H₄³⁺ as an irregular planar cluster: a two-sided bound from Temple's inequality, with the next level bounded by Sturmians

An electron moves around these fixed nuclei, with positions (x, y, z) in bohr:
  1: charge 1 at (0.69, 0.07, 0)
  2: charge 1 at (−0.18, 0.51, 0)
  3: charge 1 at (−0.62, −0.16, 0)
  4: charge 1 at (0.12, −0.42, 0)
E is the ground-state energy. In atomic units, without the constant repulsion between the nuclei, H = −∇²/2 + V, where V is the sum over the nuclei of −(charge)/(distance from the nucleus). Write Δ for ∇².
A variational calculation with many Gaussians gives E ≈ −3.8327 (computed). It guides the search, but the proof does not rely on it. The task is to bound E from both sides, without a basis set. Proved bounds are rounded outwards at each step, and the window comes from the printed bounds.

Let E₁ be the next level among states that are even in z, as the lowest one is. On these states (H − E)(H − E₁) ≥ 0, as no level lies between. For a trial state with mean ⟨H⟩ < E₁ and variance σ² = ⟨H²⟩ − ⟨H⟩², that gives
  ⟨H⟩ − σ²/(E₁ − ⟨H⟩) ≤ E ≤ ⟨H⟩ (Temple's inequality).
E₁ may be replaced by a proved lower bound that is still above ⟨H⟩, but not by a variational estimate, which is too high. So first bound E₁ from below.

Let T = (k² − ∇²)/2. By the Birman–Schwinger principle, H has as many levels below −k²/2 as −kT⁻¹V has eigenvalues above k. For one nucleus of charge Z, that operator's eigenvalues are Z/n, and its eigenfunctions are the Sturmians of shell n, which are hydrogen-like orbitals that all have the exponent k. Keep the shells n ≤ N on each nucleus, and raise its other eigenvalues to Z/(N + 1). In the inner product ⟨f|T|g⟩, that gives
  −kT⁻¹V ≤ C + F,
where the number C is the sum of Z/(N + 1) over the nuclei, and F is the sum of Z(1/n − 1/(N + 1)) times the projection on each shell that is kept. F has finite rank, so its eigenvalues are those of a small matrix of the Sturmians' overlaps. These are polynomials times exponentials, such as (1 + kR) exp(−kR) for two 1s Sturmians a distance R apart. If C plus F's second largest eigenvalue on these states is at most k, then E₁ ≥ −k²/2. Here are the smallest such k, rounded up, as shells are added:
  N | size of the matrix | C | k | F's two largest eigenvalues | −k²/2, rounded down
  1 | 4 | 2.000 | 2.44 | 1.026, 0.432 | −2.98
  2 | 16 | 1.333 | 2.12 | 1.728, 0.783 | −2.25
  3 | 40 | 1.000 | 2.08 | 2.067, 1.070 | −2.17
At k = 2.08, the condition was verified in interval arithmetic, which proves E₁ ≥ −2.17.

Terms that are alike share a coefficient, and are written as sums:
  Σ is over all the nuclei
  Σ_B is over nucleus 2
  Σ_C is over nucleus 3
  Σ_D is over nucleus 4
  Σ_K is over the pair (1, 4), 0.75 apart
  Σ_L is over the pair (2, 3), 0.80 apart
  Σ_M is over the pair (3, 4), 0.78 apart
  Σ_N is over the pair (1, 2), 0.97 apart
  Σ_O is over the pair (2, 4), 0.98 apart
  Σ_T is over the triple (2, 3, 4)
Inside a sum, a, b and d are the electron's distances from the first, second and third nucleus. So |∇a| = 1 and Δa = 2/a, and c = ∇a·∇b is the cosine of the angle between the directions to the two nuclei. Also r² = x² + y² + z².

Now take ψ = P, with P a combination of Slater-like functions, so that Hψ = VP − ΔP/2. The variance is the mean square of Hψ/ψ − ⟨H⟩, the deviation of the local energy. The tables of regions show where that is large, but do not steer the search. Each round scans a fixed list of functions, with exponents and constants sized from the variational calculation, skipping any that are nearly combinations of those in use. Of the candidates that do not raise ⟨H⟩ too far, it keeps the one that gives the least σ². The others shown are sampled afterwards, favouring a low σ² or ⟨H⟩ but leaving out near-ties with the one kept. These rounds are only computed, and the last state is then treated rigorously.

Using the computed E, draw an exponent at random near 0.9√(−2E), and round it. Start with equal orbitals on all the nuclei, P = Σ(exp(−2.6a)).
Then ⟨H⟩ ≈ −3.70 and σ² ≈ 4.4. Temple's correction is about 4.4/1.5 ≈ 2.9.

Round 1. The variance comes from these regions:
  region | probability | share of σ² | mean deviation there
  within 0.3 of nucleus 1 | 4% | 25% | 2.8
  within 0.3 of nucleus 2 | 5% | 22% | 2.3
  within 0.3 of nucleus 3 | 5% | 23% | 2.3
  within 0.3 of nucleus 4 | 5% | 18% | 1.5
  in between | 74% | 12% | −0.5
  over 1 from every nucleus | 7% | under 0.5% | −0.36
Some of the candidates have these Laplacians:
  f = exp(−2.6√(0.5 + r²)), Δf = (6.76r²/(0.5 + r²) + 2.6r²/((0.5 + r²)√(0.5 + r²)) − 7.8/√(0.5 + r²)) exp(−2.6√(0.5 + r²)).
  f = y exp(−4√(0.5 + r²)), Δf = (16r²y/(0.5 + r²) + 4r²y/((0.5 + r²)√(0.5 + r²)) − 20y/√(0.5 + r²)) exp(−4√(0.5 + r²)).
  f = exp(−2.6√(2 + r²)), Δf = (6.76r²/(2 + r²) + 2.6r²/((2 + r²)√(2 + r²)) − 7.8/√(2 + r²)) exp(−2.6√(2 + r²)).
With the coefficients that minimize σ² for each of the 90 candidates, the results include:
  function | its coefficient | ⟨H⟩ | σ²
  exp(−2.6√(0.5 + r²)) | 11 | −3.828 | 0.0936
  Σ_T((a + b + d) exp(−0.87a − 0.87b − 0.87d)) | 3.4 | −3.720 | 0.455
  y exp(−4√(0.5 + r²)) | no gain (meaning under about 1%)
  exp(−2.6√(2 + r²)) | 50 | −3.763 | 0.304
Keep exp(−2.6√(0.5 + r²)). Rounded, P = Σ(exp(−2.6a)) + 11 exp(−2.6√(0.5 + r²)).
Then ⟨H⟩ ≈ −3.828 and σ² ≈ 0.094. Temple's correction is about 0.094/1.7 ≈ 0.055.

Round 2. The variance comes from these regions:
  region | probability | share of σ² | mean deviation there
  within 0.3 of nucleus 1 | 3% | 20% | within ±0.05
  within 0.3 of nucleus 2 | 4% | 5% | −0.13
  within 0.3 of nucleus 3 | 3% | 13% | −0.2
  within 0.3 of nucleus 4 | 5% | 10% | −0.34
  in between | 76% | 52% | 0.03
  over 1 from every nucleus | 9% | under 0.5% | 0.04
Some of the candidates have these Laplacians:
  f = x² exp(−4√(2 + r²)), Δf = (2 + 16r²x²/(2 + r²) + 4r²x²/((2 + r²)√(2 + r²)) − 28x²/√(2 + r²)) exp(−4√(2 + r²)).
  f = Σ_K((a² − b²) exp(−4a)), Δf = Σ_K((−24a + 8b²/a + 16a² − 16b² + 16bc) exp(−4a)).
  f = z² exp(−2.6√(0.5 + r²))/(0.5 + r²), Δf = (2/(0.5 + r²) − 18.2z²/((0.5 + r²)√(0.5 + r²)) − 14z²/(0.5 + r²)² + 6.76r²z²/(0.5 + r²)² + 13r²z²/((0.5 + r²)²√(0.5 + r²)) + 8r²z²/(0.5 + r²)³) exp(−2.6√(0.5 + r²)).
  f = Σ_N(exp(−1.3a − 2.6b)), Δf = Σ_N((−2.6/a − 5.2/b + 1.69(5 + 4c)) exp(−1.3a − 2.6b)).
With the coefficients that minimize σ² for each of the 89 candidates, the results include:
  function | its coefficient | ⟨H⟩ | σ²
  x² exp(−4√(2 + r²)) | 78 | −3.827 | 0.0804
  Σ_K((a² − b²) exp(−4a)) | 0.25 | −3.828 | 0.0762
  z² exp(−2.6√(0.5 + r²))/(0.5 + r²) | −1.6 | −3.829 | 0.0840
  Σ_N(exp(−1.3a − 2.6b)) | no gain
Keep Σ_K((a² − b²) exp(−4a)). Rounded, P = Σ(exp(−2.6a)) + 10 exp(−2.6√(0.5 + r²)) + 0.2 Σ_K((a² − b²) exp(−4a)).
Then ⟨H⟩ ≈ −3.829 and σ² ≈ 0.077. Temple's correction is about 0.077/1.7 ≈ 0.045.

Round 3. The variance comes from these regions:
  region | probability | share of σ² | mean deviation there
  within 0.3 of nucleus 1 | 3% | 7% | −0.18
  within 0.3 of nucleus 2 | 4% | 10% | −0.02
  within 0.3 of nucleus 3 | 3% | 23% | −0.1
  within 0.3 of nucleus 4 | 5% | 7% | −0.25
  in between | 76% | 53% | 0.03
  over 1 from every nucleus | 9% | under 0.5% | 0.03
Some of the candidates have these Laplacians:
  f = Σ_D(a³ exp(−2.6a)), Δf = Σ_D((12a − 20.8a² + 6.76a³) exp(−2.6a)).
  f = Σ_D(a exp(−10a)), Δf = Σ_D((2/a − 40 + 100a) exp(−10a)).
  f = Σ_C(a exp(−2.6a)), Δf = Σ_C((2/a − 10.4 + 6.76a) exp(−2.6a)).
  f = Σ_D(a² exp(−10a)), Δf = Σ_D((6 − 60a + 100a²) exp(−10a)).
  f = Σ_M(ab exp(−5a − 5b)), Δf = Σ_M((2a/b + 2b/a − 10a(2 + c) − 10b(2 + c) + 2c + 50ab(1 + c)) exp(−5a − 5b)).
With the coefficients that minimize σ² for each of the 88 candidates, the results include:
  function | its coefficient | ⟨H⟩ | σ²
  Σ_D(a³ exp(−2.6a)) | no gain
  Σ_D(a exp(−10a)) | 0.22 | −3.829 | 0.0751
  Σ_C(a exp(−2.6a)) | 0.46 | −3.829 | 0.0591
  Σ_D(a² exp(−10a)) | no gain
  Σ_M(ab exp(−5a − 5b)) | 20 | −3.829 | 0.0655
Keep Σ_C(a exp(−2.6a)). Rounded, P = Σ(exp(−2.6a)) + 9 exp(−2.6√(0.5 + r²)) + 0.3 Σ_K((a² − b²) exp(−4a)) + 0.5 Σ_C(a exp(−2.6a)).
Then ⟨H⟩ ≈ −3.828 and σ² ≈ 0.059. Temple's correction is about 0.059/1.7 ≈ 0.035.

Round 4. The variance comes from these regions:
  region | probability | share of σ² | mean deviation there
  within 0.3 of nucleus 1 | 3% | 6% | −0.26
  within 0.3 of nucleus 2 | 4% | 18% | within ±0.05
  within 0.3 of nucleus 3 | 3% | 13% | −0.31
  within 0.3 of nucleus 4 | 5% | 9% | −0.24
  in between | 76% | 52% | 0.03
  over 1 from every nucleus | 9% | 2% | 0.10
Some of the candidates have these Laplacians:
  f = Σ_L((a − b) exp(−2.6a)), Δf = Σ_L((2/a − 2/b − 10.4 + 5.2b/a + 6.76a − 6.76b + 5.2c) exp(−2.6a)).
  f = Σ_N((b² − a²) exp(−10b)), Δf = Σ_N((20a²/b − 60b − 100a² + 40ac + 100b²) exp(−10b)).
  f = Σ_O((a + b) exp(−1.3a − 1.3b)), Δf = Σ_O((2/a − 2.6(a + b)/a + 2/b − 2.6(a + b)/b − 5.2(1 + c) + 3.38(1 + c)(a + b)) exp(−1.3a − 1.3b)).
  f = Σ_O(ab exp(−5a − 5b)), Δf = Σ_O((2a/b + 2b/a − 10a(2 + c) − 10b(2 + c) + 2c + 50ab(1 + c)) exp(−5a − 5b)).
With the coefficients that minimize σ² for each of the 87 candidates, the results include:
  function | its coefficient | ⟨H⟩ | σ²
  z² exp(−2.6√(0.5 + r²))/(0.5 + r²) | −1.3 | −3.830 | 0.0516
  Σ_L((a − b) exp(−2.6a)) | 0.16 | −3.829 | 0.0464
  Σ_N((b² − a²) exp(−10b)) | 0.066 | −3.829 | 0.0475
  Σ_O((a + b) exp(−1.3a − 1.3b)) | 0.31 | −3.828 | 0.0571
  Σ_O(ab exp(−5a − 5b)) | no gain
Keep Σ_L((a − b) exp(−2.6a)). Rounded, P = Σ(exp(−2.6a)) + 8 exp(−2.6√(0.5 + r²)) + 0.35 Σ_K((a² − b²) exp(−4a)) + 0.5 Σ_C(a exp(−2.6a)) + 0.16 Σ_L((a − b) exp(−2.6a)).
Then ⟨H⟩ ≈ −3.829 and σ² ≈ 0.047. Temple's correction is about 0.047/1.7 ≈ 0.028.

Round 5. The variance comes from these regions:
  region | probability | share of σ² | mean deviation there
  within 0.3 of nucleus 1 | 3% | 8% | −0.18
  within 0.3 of nucleus 2 | 4% | 7% | −0.20
  within 0.3 of nucleus 3 | 3% | 14% | −0.14
  within 0.3 of nucleus 4 | 5% | 13% | −0.14
  in between | 76% | 55% | 0.02
  over 1 from every nucleus | 9% | 3% | 0.09
Some of the candidates have these Laplacians:
  f = Σ_B(a exp(−2.6a)), Δf = Σ_B((2/a − 10.4 + 6.76a) exp(−2.6a)).
  f = Σ_L(a² exp(−2.6b)), Δf = Σ_L((6 − 5.2a²/b + 6.76a² − 10.4ac) exp(−2.6b)).
With the coefficients that minimize σ² for each of the 86 candidates, the results include:
  function | its coefficient | ⟨H⟩ | σ²
  Σ_M(ab exp(−5a − 5b)) | 20 | −3.8294 | 0.0358
  Σ_B(a exp(−2.6a)) | no gain
  Σ_D(a³ exp(−2.6a)) | −0.093 | −3.8290 | 0.0455
  z² exp(−2.6√(0.5 + r²))/(0.5 + r²) | −1.1 | −3.8295 | 0.0403
  Σ_L(a² exp(−2.6b)) | −0.11 | −3.8301 | 0.0420
Keep Σ_M(ab exp(−5a − 5b)). Rounded, P = Σ(exp(−2.6a)) + 7 exp(−2.6√(0.5 + r²)) + 0.4 Σ_K((a² − b²) exp(−4a)) + 0.45 Σ_C(a exp(−2.6a)) + 0.2 Σ_L((a − b) exp(−2.6a)) + 20 Σ_M(ab exp(−5a − 5b)).
Then ⟨H⟩ ≈ −3.829 and σ² ≈ 0.036. Temple's correction is about 0.036/1.7 ≈ 0.021.
In one more round, the best candidate cuts σ² by less than 13%, so stop here.

For the last state kept, integration with interval arithmetic on boxes, with separate bounds at the nuclei and far away, gives −3.8309 ≤ ⟨H⟩ ≤ −3.8276 and σ² ≤ 0.0366. Temple's correction is at most 0.0366/1.65 ≤ 0.0222, which proves −3.8531 ≤ E ≤ −3.8276, a window of 0.026.